Choosing moments to bound the energy of an open sawtooth chain of 4 triangles in the attractive Hubbard model

The nine sites have one orbital each, and the 12 bonds are 1–2–3–4–5, 1–6, 2–6, 2–7, 3–7, 3–8, 4–8, 4–9 and 5–9. The Hamiltonian is H = −t Σ hᵢⱼ + U Σ nᵢ↑nᵢ↓, where hᵢⱼ = Σσ (c†ᵢσ cⱼσ + h.c.) hops along a bond. Here t = −1 and U = −4, so energies are in units of |t|.

E₀ is the lowest energy of this finite lattice model with eight electrons. Which of nine families of constraints raise a lower bound on it most cheaply?

Bounds are rounded outwards (lower ones down, upper ones up), and in the table of candidates, shares between 1.5% and 2% are rounded down. Unless stated otherwise, gaps and percentages come from the printed numbers.

The one-electron levels are −1.821, −1.481, −1.286, −1 (twice), 0.311, 1.159, 2.170 and 2.947, so eight free electrons leave an open shell, with two in the two orbitals at −1, at a total of −11.18. With the interaction, the best determinant found gives E₀ ≤ −20.4988, and a Lanczos vector of spin 0 over 15,876 determinants gives E₀ ≤ −21.7582. Their difference, 1.2594, serves as the correlation energy.

A ground state makes the matrix ⟨A†B⟩ positive semidefinite for A, B in any list of operators, and has ⟨A†(Σnᵢ − 8)⟩ = 0, so the least ⟨H⟩ under these conditions is a lower bound. The first list has 1, cᵢσ, nᵢ, nᵢ↑nᵢ↓, cᵢ↑cᵢ↓, the spins Sᵢ and their adjoints. Averaging over spin rotations and the eight permutations of the sites that preserve H leaves 95 unknown moments, and the bound is −27.1758, which up to rounding is the free value plus U for four pairs. No state has the optimal moments found. They make site 2 empty, single and double with probabilities p₀ = 0.404, p₁ = 0.000 and p₂ = 0.596, for which Cauchy–Schwarz limits √(⟨h₁₂⟩² + ⟨h₂₃⟩² + ⟨h₂₆⟩² + ⟨h₂₇⟩²) to √(8p₁)(√p₀ + √p₂) = 0.00, yet they have √(0.924² + 0.746² + 0.924² + 1.215²) = 1.93.

At site 2 the equations of motion are
  [c₂↑, H] = c₁↑ + c₃↑ + c₆↑ + c₇↑ − 4n₂↓c₂↑,
  [n₂↓c₂↑, H] = −4n₂↓c₂↑ + (n₂↓c₁↑ − S⁻₂c₁↓ + c†₁↓c₂↑c₂↓) + (n₂↓c₃↑ − S⁻₂c₃↓ + c†₃↓c₂↑c₂↓) + (n₂↓c₆↑ − S⁻₂c₆↓ + c†₆↓c₂↑c₂↓) + (n₂↓c₇↑ − S⁻₂c₇↓ + c†₇↓c₂↑c₂↓).
They suggest some of these nine candidates, each taken together with adjoints, spin-rotated images and i ↔ j:
- Hubbard operators: nᵢ↓cᵢ↑ on the 9 sites
- bond hops: c†ᵢσ cⱼσ′ on the 12 bonds
- spin-dressed electrons: Sᶻᵢcⱼ↑ + S⁻ᵢcⱼ↓ on the 12 bonds
- pair-dressed holes: c†ⱼ↓cᵢ↑cᵢ↓ on the 12 bonds
- electron triples: cᵢ↑cᵢ↓cⱼ↑ on the 12 bonds
- assisted hops: Σσ (nᵢ,−σ − ½)c†ᵢσ cⱼσ on the 12 bonds
- distant spin dressings: Sᶻᵢcₖ↑ + S⁻ᵢcₖ↓ on the 12 pairs i, k two bonds apart
- three-site density matrices: ρ ⪰ 0 on the 16 connected triples
- four-site density matrices: ρ ⪰ 0 on the 20 connected sets of four

Each round tries every candidate left. The table gives the share of the remaining gap that it closes, and in brackets the moments that it adds. Of those that close at least 2% and a third of the round's largest share, the best per added moment is kept. A row ends when its family is kept, and too large means over 3500 moments. We stop after six rounds. Figures for sets whose bounds aren't printed use unrounded values.

candidate | round 1 | round 2 | round 3 | round 4 | round 5 | round 6
Hubbard operators | 81% (35)
bond hops | 81% (158) | 24% (149) | 14% (126) | 17% (90) | 5% (90) | 3% (90)
spin-dressed electrons | 59% (137) | 39% (162)
pair-dressed holes | 0% (125) | 30% (164) | 38% (247) | 53% (176)
electron triples | 0% (115) | 0% (105) | 0% (95) | 7% (45) | 7% (45)
assisted hops | 58% (287) | 24% (268) | 4% (259) | 7% (136) | 1.6% (136) | 0.4% (136)
distant spin dressings | 9% (121) | 1.7% (152) | 6% (240) | 3% (224) | 10% (291) | 11% (291)
three-site density matrices | 85% (425) | 58% (398) | 54% (327)
four-site density matrices | too large | too large | too large | too large | too large | too large

round | added | moments | largest block | seconds for the kept set | E₀ ≥ | gap/correlation energy
1 | Hubbard operators | 130 | 8 | 0.06 | −22.7817 | 81%
2 | spin-dressed electrons | 292 | 17 | 0.1 | −22.3808 | 49%
3 | three-site density matrices | 619 | 17 | 0.3 | −22.0442 | 23%
4 | pair-dressed holes | 795 | 26 | 0.5 | −21.8916 | 11%
5 | electron triples | 840 | 26 | 0.6 | −21.8826 | 9.9%
6 | distant spin dressings | 1131 | 34 | 1 | −21.8695 | 8.8%

The pair-dressed holes work together with the Hubbard operators: they raise the bound by under 0.001 in round 1, but by 0.306 in round 2. Once the Hubbard operators are in, the gain from three-site density matrices falls from 4.599 to 0.598. Leaving one family out of the final set multiplies its gap by 3.1 (Hubbard operators), 1.74 (spin-dressed electrons), 1.52 (three-site density matrices), 2.3 (pair-dressed holes), 1.07 (electron triples) and 1.12 (distant spin dressings).

Here are some uncertified moments of the optima found, beside the symmetry-averaged trial state's. Spin correlations are left out where the energy needn't fix them yet.

moment | round 1 | round 2 | round 6 | trial state
⟨n₁⟩ | 0.807 | 0.829 | 0.709 | 0.682
⟨n₂⟩ | 1.157 | 1.133 | 1.262 | 1.294
⟨n₃⟩ | 1.080 | 1.065 | 1.188 | 1.246
⟨n₇⟩ | 0.690 | 0.678 | 0.725 | 0.718
⟨n₁↑n₁↓⟩ | 0.339 | 0.346 | 0.284 | 0.271
⟨n₂↑n₂↓⟩ | 0.461 | 0.454 | 0.503 | 0.516
⟨n₃↑n₃↓⟩ | 0.424 | 0.420 | 0.461 | 0.484
⟨n₇↑n₇↓⟩ | 0.274 | 0.270 | 0.268 | 0.255
⟨h₁₂⟩ | −0.790 | −0.760 | −0.743 | −0.735
⟨h₁₆⟩ | −0.869 | −0.824 | −0.658 | −0.639
⟨h₂₃⟩ | −0.708 | −0.707 | −0.722 | −0.660
⟨h₂₇⟩ | −0.881 | −0.834 | −0.917 | −0.960
⟨h₃₇⟩ | −0.852 | −0.802 | −0.875 | −0.931
⟨S₁·S₂⟩ | – | −0.041 | −0.044 | −0.044
⟨S₁·S₆⟩ | – | −0.054 | −0.050 | −0.051
⟨S₂·S₃⟩ | – | −0.029 | −0.040 | −0.037
⟨S₂·S₇⟩ | – | −0.047 | −0.061 | −0.065

The mean occupations per one-electron orbital, each rounded on its own, are:

level | round 1 | round 2 | round 6 | trial state
−1.821 | 1.822 | 1.796 | 1.872 | 1.877
−1.481 | 1.695 | 1.655 | 1.754 | 1.768
−1.286 | 1.509 | 1.456 | 1.621 | 1.690
−1.000 | 1.241 | 1.240 | 1.038 | 1.001
0.311 | 0.269 | 0.270 | 0.278 | 0.244
1.159 | 0.123 | 0.171 | 0.178 | 0.173
2.170 | 0.064 | 0.104 | 0.123 | 0.135
2.947 | 0.035 | 0.066 | 0.098 | 0.111

With the multipliers checked in interval arithmetic, the families kept give −21.8695 ≤ E₀ ≤ −21.7582. For other values of U, here is the bracket with the first list and Hubbard operators, and the share of it that one more family closes. Families that would need 1800 moments or more in the original model are left out.

U | −8 | −2 | 1 | 2 | 4 | 8 | 16
E₀ ≤ | −35.405 | −15.973 | −9.660 | −8.387 | −6.564 | −4.909 | −3.934
E₀ ≥ | −36.586 | −16.574 | −10.037 | −9.232 | −8.127 | −7.038 | −6.238
bond hops | 16% | 36% | 57% | 46% | 35% | 27% | 16%
spin-dressed electrons | 27% | 56% | 88% | 82% | 72% | 68% | 69%
pair-dressed holes | 32% | 28% | 12% | 7% | 5% | 4% | 3%
electron triples | 0% | 0% | 0% | 0% | 0% | 0% | 2%
assisted hops | 30% | 28% | 45% | 34% | 33% | 47% | 66%
distant spin dressings | 1% | 1% | 7% | 1% | 3% | 12% | 19%
three-site density matrices | 54% | 65% | 81% | 79% | 75% | 78% | 86%